Gap of a frustration-free condensate with 3 modes

N bosons with annihilators a, b, c have the Hamiltonian H/N, where H = B₁†B₁ + B₂†B₂ + 2B₃†B₃ and
B₁ = 2ab − ac
B₂ = 2ab − bc
B₃ = 4b² − c²
Bound the least nonzero level Δ as N → ∞.

All bounds are rounded outwards (lower ones down, upper ones up). The percentage width comes from the printed bounds.

H is a sum of positive terms hᵢⱼ, one for each pair of particles. On monomials in the creation operators it acts by differentiation, and is an integer matrix. Two particles: H = [[8,−2,−2], [−2,1,0], [−2,0,1]] on ab,ac,bc; H = [[64,−16], [−16,4]] on b²,c²; and H = 0 on any other pair. So a pair term has norm 68.

Upper bounds. A condensate φ on which every B vanishes has zero energy. Move one boson to an eigenvector of the weighted sum of ∇B∇Bᵀ/|φ|². That state is an eigenstate of H/N up to an error of order 1/√N, so each nonzero eigenvalue x is at least Δ. For example, by amplitudes a:b:c,
1:0:0 has [[0,0,0], [0,8,−2], [0,−2,1]], x(x² − 9x + 4) = 0, so Δ ≤ (9 − √65)/2 ≤ 0.4689.
1:1:2 has [[2,0,−1], [0,66,−33], [−1,−33,17]]/3, x(3x² − 85x + 66) = 0, so Δ ≤ (85 − √6433)/6 ≤ 0.7991.

Lower bounds. H² sums products of pair terms that coincide (≥ 0), share one particle (T) or are disjoint (R ≥ 0). If T + tR ≥ κH for n particles and some fixed t, averaging over the n-subsets of N particles gives T + tR(n − 3)/(N − 3) ≥ κH(N − 2)/(n − 2). For large N the left side is at most H², so Δ ≥ κ/(n − 2). For n = 3, κ is the least generalized eigenvalue away from the zero mode. On the class of connected states on which H acts:
a²b,a²c,ab²,abc,ac²,b³,b²c,bc²,c³: H = [[16,−4,0,−2,0,0,0,0,0], [−4,2,0,0,0,0,0,0,0], [0,0,80,−2,−16,0,−4,0,0], [−4,0,−4,10,−4,0,0,−4,0], [0,0,−16,−2,6,0,0,0,0], [0,0,0,0,0,192,0,−16,0], [0,0,−4,0,0,0,66,0,−48], [0,0,0,−2,0,−48,0,6,0], [0,0,0,0,0,0,−16,0,12]], T = [[136,−36,8,−34,8,0,0,8,0], [−36,10,0,4,0,0,0,0,0], [8,0,2184,−130,−280,0,−548,8,192], [−68,8,−260,50,36,192,8,−28,0], [8,0,−280,18,18,0,64,0,0], [0,0,0,32,0,24576,0,−2080,0], [0,0,−548,4,64,0,778,0,−480], [8,0,8,−14,0,−6240,0,530,0], [0,0,64,0,0,0,−160,0,96]], κ = −17.81
That proves nothing.

Lower bounds on Δ as n grows. Knabe's version uses only the n-particle gap ε and the pair term's norm, and the other columns are κ/(n − 2):
n | largest matrix | gap ε of H ≥ | Knabe (ε − 68)/(n − 2) | t = 0 | t = 1 | t = 100 | seconds
3 | 9 | 0.3852 | none | fails (≈ −18) | fails (≈ −18) | fails (≈ −18) | 0.01
4 | 14 | 1.07 | none | fails (≈ −8.7) | fails (≈ −7.8) | fails (≈ −2.7) | 0.01
5 | 20 | 1.709 | none | fails (≈ −5.6) | fails (≈ −4.0) | 0.0751 | 0.01
7 | 35 | 2.671 | none | fails (≈ −3.0) | fails (≈ −0.90) | 0.451 | 0.02
10 | 65 | 4.105 | none | fails (≈ −1.6) | fails (≈ −0.12) | 0.4627 | 0.03
15 | 135 | 6.461 | none | fails (≈ −0.58) | 0.355 | 0.4653 | 0.1
25 | 350 | 11.15 | none | fails (≈ −0.11) | 0.436 | 0.4668 | 1

So 0.4668 ≤ Δ ≤ 0.4689, a width of 0.45% of the upper bound. A worst state (uncertified) at n = 25, t = 100 has mean composition 96:<1:4%, against 100:0:0% for the best condensate above.